A one-dimensional mixture of three Bose gases and one Fermi gas with contact repulsion

Spinless particles fill an infinite line, with ħ = 1, total density 1 and pair potentials λc δ(x − x′). We bound the ground-state energy per particle, E, at λ = 0.02, 0.2, 0.5 and 2.

Species | Density | Mass | c with A | c with B | c with C | c with D
A (boson) | 0.1 | 1 | 3 | 1 | 0 | 3
B (boson) | 0.2 | 4 | 1 | 4 | 2 | 3
C (boson) | 0.3 | 1.25 | 0 | 2 | 8 | 8
D (fermion) | 0.4 | 4 | 3 | 3 | 8 | –

Bounds on E and e(γ) are rounded outwards (lower ones down, upper ones up). Gaps come from the printed numbers.

A Lieb–Liniger gas of density n, inverse mass μ and coupling g has the energy density μn³e(γ)/2, with γ = g/(μn). Here e rises from γ at weak coupling to π²/3, and is enclosed from its integral equation, at the unrounded γ. The lowest state of any symmetry is bosonic, so this is a lower bound for any set of species that share μ and g. Split H into such pieces, where the μ's of those that hold a species add to at most its 1/mass, and the g's of those that hold a pair to at most its λc. The pieces' energies add to a lower bound. Like fermions never meet, so their coupling counts as ∞.

λ | Piece | n | μ | g | γ | e(γ) ≥ | Energy
0.02 | ABD | 0.7 | 0.0087 | 0.02 | 3.28 | 1.423 | 0.00212
0.02 | BCD | 0.9 | 0.027 | 0.04 | 1.65 | 0.9203 | 0.00906
0.02 | AD | 0.5 | 0.0076 | 0.04 | 10.5 | 2.346 | 0.00111
0.02 | CD | 0.7 | 0.052 | 0.12 | 3.30 | 1.427 | 0.01273
0.02 | B | 0.2 | 0.2143 | 0.02 | 0.467 | 0.3453 | 0.00030
0.02 | D | 0.4 | 0.1547 | ∞ | ∞ | 3.289 | 0.01628
So E ≥ 0.0416.
0.2 | ABD | 0.7 | 0.027 | 0.2 | 10.6 | 2.350 | 0.0109
0.2 | BCD | 0.9 | 0.1 | 0.4 | 4.44 | 1.671 | 0.0609
0.2 | CD | 0.7 | 0.119 | 0.87 | 10.4 | 2.341 | 0.0478
0.2 | A | 0.1 | 0.973 | 0.4 | 4.11 | 1.606 | 0.0008
0.2 | B | 0.2 | 0.123 | 0.2 | 8.13 | 2.158 | 0.0011
0.2 | C | 0.3 | 0.581 | 0.33 | 1.89 | 1.012 | 0.0079
0.2 | D | 0.4 | 0.004 | ∞ | ∞ | 3.289 | 0.0004
So E ≥ 0.129. Unused coupling: AD 0.4, CD 0.33.
0.5 | ABD | 0.7 | 0.015 | 0.29 | 27.6 | 2.862 | 0.0074
0.5 | BCD | 0.9 | 0.16 | 1 | 6.94 | 2.036 | 0.1187
0.5 | AB | 0.3 | 0.075 | 0.207 | 9.20 | 2.250 | 0.0023
0.5 | CD | 0.7 | 0.075 | 1.4 | 26.7 | 2.849 | 0.0366
0.5 | A | 0.1 | 0.91 | 1.003 | 11.0 | 2.378 | 0.0011
0.5 | C | 0.3 | 0.565 | 1.6 | 9.44 | 2.269 | 0.0173
So E ≥ 0.183. Unused coupling: AB 0.003, AD 1.21, BB 0.503, BD 0.21, CD 1.6.
2 | BCD | 0.9 | 0.25 | 4 | 17.8 | 2.665 | 0.2428
2 | A | 0.1 | 1 | 6 | 60.0 | 3.081 | 0.0015
2 | C | 0.3 | 0.55 | 12 | 72.7 | 3.116 | 0.0231
So E ≥ 0.267. Unused coupling: AB 2, AD 6, BB 4, BD 2, CD 12.

From above, a group of species shares one Lieb–Liniger wavefunction, with μ averaged over its particles and g over its pairs. Groups that overlap are independent, and add the mean field λc n n′ for each two of their species. Separate domains divide the line; n is then the density inside one, and its energy is weighted by its share.

λ | Group | Domain (share) | n | μ | g | γ | e(γ) ≤ | Energy
0.02 | A | 1 (1) | 0.1 | 1 | 0.06 | 0.600 | 0.4259 | 0.00021
0.02 | B | 1 (1) | 0.2 | 0.25 | 0.08 | 1.60 | 0.9024 | 0.00090
0.02 | C | 1 (1) | 0.3 | 0.8 | 0.16 | 0.667 | 0.4641 | 0.00501
0.02 | D | 1 (1) | 0.4 | 0.25 | ∞ | ∞ | 3.290 | 0.02632
Mean field adds 0.02920, so E ≤ 0.0617.
0.2 | A | 1 (0.48) | 5/24 | 1 | 0.6 | 2.88 | 1.321 | 0.0029
0.2 | B | 1 (0.48) | 5/12 | 0.25 | 0.8 | 7.68 | 2.115 | 0.0092
0.2 | C | 1 (0.48) | 0.625 | 0.8 | 1.6 | 3.20 | 1.404 | 0.0658
0.2 | D | 2 (0.52) | 10/13 | 0.25 | ∞ | ∞ | 3.290 | 0.0973
Mean field adds 0.0583, so E ≤ 0.234.
0.5 | A | 1 (0.55) | 2/11 | 1 | 1.5 | 8.25 | 2.170 | 0.0036
0.5 | BC | 1 (0.55) | 10/11 | 0.58 | 2.24 | 4.25 | 1.635 | 0.1959
0.5 | D | 2 (0.45) | 8/9 | 0.25 | ∞ | ∞ | 3.290 | 0.1300
Mean field adds 0.0182, so E ≤ 0.348.
2 | A | 1 (0.41) | 10/41 | 1 | 6 | 24.6 | 2.817 | 0.0084
2 | C | 1 (0.41) | 30/41 | 0.8 | 16 | 27.3 | 2.859 | 0.1837
2 | B | 2 (0.19) | 20/19 | 0.25 | 8 | 30.4 | 2.899 | 0.0803
2 | D | 3 (0.4) | 1 | 0.25 | ∞ | ∞ | 3.290 | 0.1645
So E ≤ 0.437.

Method | λ = 0.02 | λ = 0.2 | λ = 0.5 | λ = 2
E ≥, pieces of one species (0.03 s per λ) | 0.0324 | 0.051 | 0.059 | 0.064
E ≥, pieces of up to two species (0.08 s) | 0.0390 | 0.111 | 0.151 | 0.190
E ≥, pieces of up to three species (0.1 s) | 0.0416 | 0.129 | 0.183 | 0.267
E ≥, pieces of up to four species (0.1 s) | 0.0416 | 0.129 | 0.183 | 0.267
E ≤, all independent | 0.0617 | 0.344 | 0.790 | 2.985
E ≤, one group | 0.8061 | 0.807 | 0.807 | 0.807
E ≤, all apart | 0.1115 | 0.325 | 0.458 | 0.619
E ≤, best grouping | 0.0617 | 0.234 | 0.348 | 0.437
best gap/upper bound | 33% | 45% | 47% | 39%